The order of the levels of an algebraic well

In the continuum in three dimensions, H = −∇² + V(r) (ħ = 1, mass ½), with V(r) = −200/(1 + r⁴). A level's label starts with its number of radial nodes plus one. In what order do the lowest levels come, and how short a proof does each step have?

Bounds are rounded outwards (lower ones down, upper ones up), and each staircase's heights away from the curve that it bounds, sometimes with an extra margin. Gaps between levels come from the printed numbers.

At a fixed energy ε, the reduced radial function obeys w″ = Qw, with Q = ℓ(ℓ + 1)/r² + (V − ε). By Sturm's theorem its zeros count the sector's levels below ε, and raising Q can only remove zeros. So a staircase above Q can prove that one level is below ε, and a staircase below Q that the next is above. The table lists consecutive levels from a validated integration, with the running number of states, not counting spin. It then gives the gap to the next level, between the middles of their intervals and relative to the lower one's binding energy, a separating ε, and the fewest steps found for the two staircases, with at most 60 each and round radii.

level | E between | states | gap | ε | steps
1s | −178.7 and −178.6 | 1 | 10% | −173 | 5 + 2
1p | −160.7 and −160.6 | 4 | 12% | −151 | 8 + 3
1d | −140.97 and −140.96 | 9 | 2.1% | −139 | 33 + 46
2s | −137.97 and −137.96 | 10 | 13% | −129 | 6 + 4
1f | −120.19 and −120.18 | 17 | 2.6% | −119 | 57 + 57
2p | −117.10 and −117.09 | 20 | 16% | −108 | 14 + 4
1g | −98.79 and −98.78 | 29 | 2.3% | – | none found
2d | −96.47 and −96.46 | 34 | 1.2% | – | none found
3s | −95.30 and −95.29 | 35 | – | – | –

Three of these pairs of staircases are written out below. On a step of height ±k², let a be k times its length. Then y = w′/w becomes k(y + k tanh a)/(k + y tanh a) for +k², and k(y − k tan a)/(k + y tan a) for −k². w starts at zero, and the last step adds a zero if it's entered with y < −k. A wall is an infinitely high step, which starts w at zero or ends the count. Each row gives the radius where a step ends, its height (proved in interval arithmetic), a, the new y and the zeros so far. The proof itself uses unrounded a and y.

For 1p < −151, Q = 2/r² + 151 − 200/(1 + r⁴), and a staircase above Q must give at least one zero:
r | height | a | y | zeros
0.115 | wall | – | ∞ | 0
0.215 | 102.3 | 1.011 | 13.20 | 0
0.31 | −5.3 | 0.2187 | 5.578 | 0
0.54 | −26.3 | 1.180 | −1.884 | 0
0.63 | −16.7 | 0.3678 | −4.206 | 0
0.74 | 0.8 | 0.09839 | −7.644 | 0
0.97 | 47.1 | 1.578 | 58.62 | 1
∞ | 151.1 | – | k ≈ 12.29 | 1

For 1d > −151, Q = 6/r² + 151 − 200/(1 + r⁴), and a staircase below Q must give no zeros:
r | height | a | y | zeros
0.29 | 23.7 | 1.412 | 5.483 | 0
0.76 | −13.3 | 1.714 | −3.265 | 0
∞ | 11.4 | – | k ≈ 3.376 | 0

For 2s < −129, Q = 129 − 200/(1 + r⁴), and a staircase above Q must give at least two zeros:
r | height | a | y | zeros
0.32 | −68.9 | 2.656 | −15.74 | 0
0.62 | −45.2 | 2.017 | −0.2850 | 1
0.72 | −28.6 | 0.5348 | −3.565 | 1
0.83 | −6.6 | 0.2826 | −7.222 | 1
1.05 | 38.8 | 1.370 | 92.88 | 2
∞ | 129.1 | – | k ≈ 11.36 | 2

For 1f > −129, Q = 12/r² + 129 − 200/(1 + r⁴), and a staircase below Q must give no zeros:
r | height | a | y | zeros
0.36 | 24.8 | 1.793 | 5.264 | 0
0.75 | −15.1 | 1.515 | −2.549 | 0
0.88 | −1.6 | 0.1644 | −4.146 | 0
∞ | 19.4 | – | k ≈ 4.405 | 0

For 2p < −108, Q = 2/r² + 108 − 200/(1 + r⁴), and a staircase above Q must give at least two zeros:
r | height | a | y | zeros
0.067 | wall | – | ∞ | 0
0.125 | 353.6 | 1.091 | 23.59 | 0
0.175 | 36.1 | 0.3004 | 11.81 | 0
0.23 | −26.5 | 0.2831 | 6.186 | 0
0.295 | −53.6 | 0.4759 | 1.681 | 0
0.56 | −67.5 | 2.177 | 19.18 | 1
0.67 | −53.9 | 0.8076 | 3.084 | 1
0.73 | −44 | 0.3980 | 0.2471 | 1
0.78 | −34.6 | 0.2941 | −1.515 | 1
0.84 | −22.6 | 0.2852 | −3.209 | 1
0.91 | −8.2 | 0.2004 | −4.909 | 1
0.99 | 8.1 | 0.2277 | −6.958 | 1
1.15 | 36.8 | 0.9706 | −17.13 | 1
∞ | 108.1 | – | k ≈ 10.40 | 2

For 1g > −108, Q = 20/r² + 108 − 200/(1 + r⁴), and a staircase below Q must give no zeros:
r | height | a | y | zeros
0.42 | 27.4 | 2.198 | 5.365 | 0
0.8 | −14.5 | 1.447 | −2.048 | 0
0.93 | −2.7 | 0.2136 | −3.295 | 0
∞ | 16.7 | – | k ≈ 4.087 | 0